Exactly solvable pieces for the spin-3/2 Heisenberg model on the bilayer square lattice, J = (1, 1)

Spins 3/2 sit on the infinite bilayer square lattice. Its 2D cell has two sites (A1, A2), and A1(1,0) is A1 shifted by (1,0) cells. Each cell's five bonds form two symmetry classes:
class 1, J₁ = 1: A1–A1(1,0), A1–A1(0,1), A2–A2(1,0), A2–A2(0,1) (in a layer, making separate nets)
class 2, J₂ = 1: A1–A2 (rungs, making dimers)
H = Σ J Sᵢ·Sⱼ counts each bond once, with ħ = 1. Bound the ground-state energy per site, e.

Decimal bounds are rounded outwards (lower ones down, upper ones up). Gaps and percentages come from the printed numbers.

Let cₖ be the mean of ⟨S·S⟩ over class k. The classes have 2 and 1/2 bonds per site, so e = 2c₁ + (1/2)c₂. An operator inequality on a small piece, averaged over its symmetry copies, constrains c₁ and c₂ in any state. Minimizing e under such constraints gives a lower bound. A piece's sites are numbered as listed, and a sum of spins shares its letter with its quantum number.

Single bonds allow −15/4 ≤ c₁, c₂ ≤ 9/4, so e ≥ −75/8, with the optimum c = (−15/4, −15/4).

Stars.
(a) On the five-arm star {A1, A2, A1(1,0), A1(−1,0), A1(0,1), A1(0,−1)}, K = S₂+…+S₆ and T = S₁+K give S₁·K = (1/2)T(T+1) − (1/2)K(K+1) − 15/8, with minimum −51/4 at (K, T) = (15/2, 6) (next −45/4 at (13/2, 5), then −39/4 at (11/2, 4)). Its bonds 1–3, 1–4, 1–5, 1–6 (class 1) and 1–2 (class 2) give 4c₁ + c₂ ≥ −51/4, which the last optimum's −75/4 violates.
By (a), e = (1/2)(4c₁ + c₂) ≥ −51/8, now at c = (−9/4, −15/4).

Complete multipartite pieces.
(b) On the square {A1, A2(1,0), A2, A1(1,0)} (opposite corners first), K = S₁+S₂, L = S₃+S₄ and T = K+L give K·L = (1/2)T(T+1) − (1/2)L(L+1) − (1/2)K(K+1), with minimum −12 at (K, L, T) = (3, 3, 0) (next −11 at (3, 3, 1)). Its bonds 1–4, 2–3 (class 1) and 1–3, 2–4 (class 2) give 2c₁ + 2c₂ ≥ −12, which the last optimum's −12 just meets.
They gain nothing, as c = (−9/4, −15/4) still satisfies both inequalities kept for these pieces. The other is 4c₁ ≥ −12, from equal weights on the square {A1, A1(1,1), A1(1,0), A1(0,1)} (opposite corners first).

Trial states give upper bounds.
Put A2 down and A1 up, reversing with each step along the first or second axis. Then 4 of 4 and 1 of 1 bonds are antiparallel, so c = (−9/4, −9/4) and e ≤ −45/8 = −5.625.
On each antiparallel bond, with i up and j down, now apply exp(−2iθ SˣᵢSʸⱼ), and write s = sin θ, u = cos θ. These gates commute, and a partner of spin S shortens a site's mean spin by u^(2S). Summing 2S over a site's partners gives m = 15. With g = uᵐ⁻¹, a gated bond's ⟨S·S⟩ is multiplied by gᵢgⱼ + s(gᵢ + gⱼ):
  c₁ = −(9/4)u²⁸ − (9/2)su¹⁴
  c₂ = −(9/4)u²⁸ − (9/2)su¹⁴
At s = 0.07, c ≈ (−2.4048, −2.4048) and e ≤ −6.0120.

Each row keeps the pieces above it, except in the last column. Gaps run from the exact fractions above to the −6.0120 of the gated state, relative to its magnitude.
pieces added | inequalities kept for these pieces (the strongest for each left side) | e ≥ | gap | e ≥ from these and single bonds
single bonds | 4 | −9.3750 | 56% | −9.3750
stars | 5 | −6.3750 | 6.0% | −6.3750
complete multipartite pieces | 2 | −6.3750 | 6.0% | −7.5000
The last column also rests on:
  for complete multipartite pieces, e = (1/4)(2c₁ + 2c₂) + (3/8)(4c₁) ≥ −3 − 9/2 = −15/2
Of the inequalities kept in all rows together, four aren't printed above, as no bound in the table needs them.

So −6.3750 ≤ e ≤ −6.0120. With e ≤ −6.0120, single bonds and the lettered inequalities force c₁ ≤ −2.068.

Varying J₂ alone also uses:
  4c₁ ≥ −21/2, from equal weights on the four-arm star {A1, A1(1,0), A1(−1,0), A1(0,1), A1(0,−1)}
The bound is then a broken line:
J₂ | optimal c | e ≥
0 to 1 | (−21/8, −9/4) | −21/4 − (9/8)J₂
1 to 2 | (−9/4, −15/4) | −9/2 − (15/8)J₂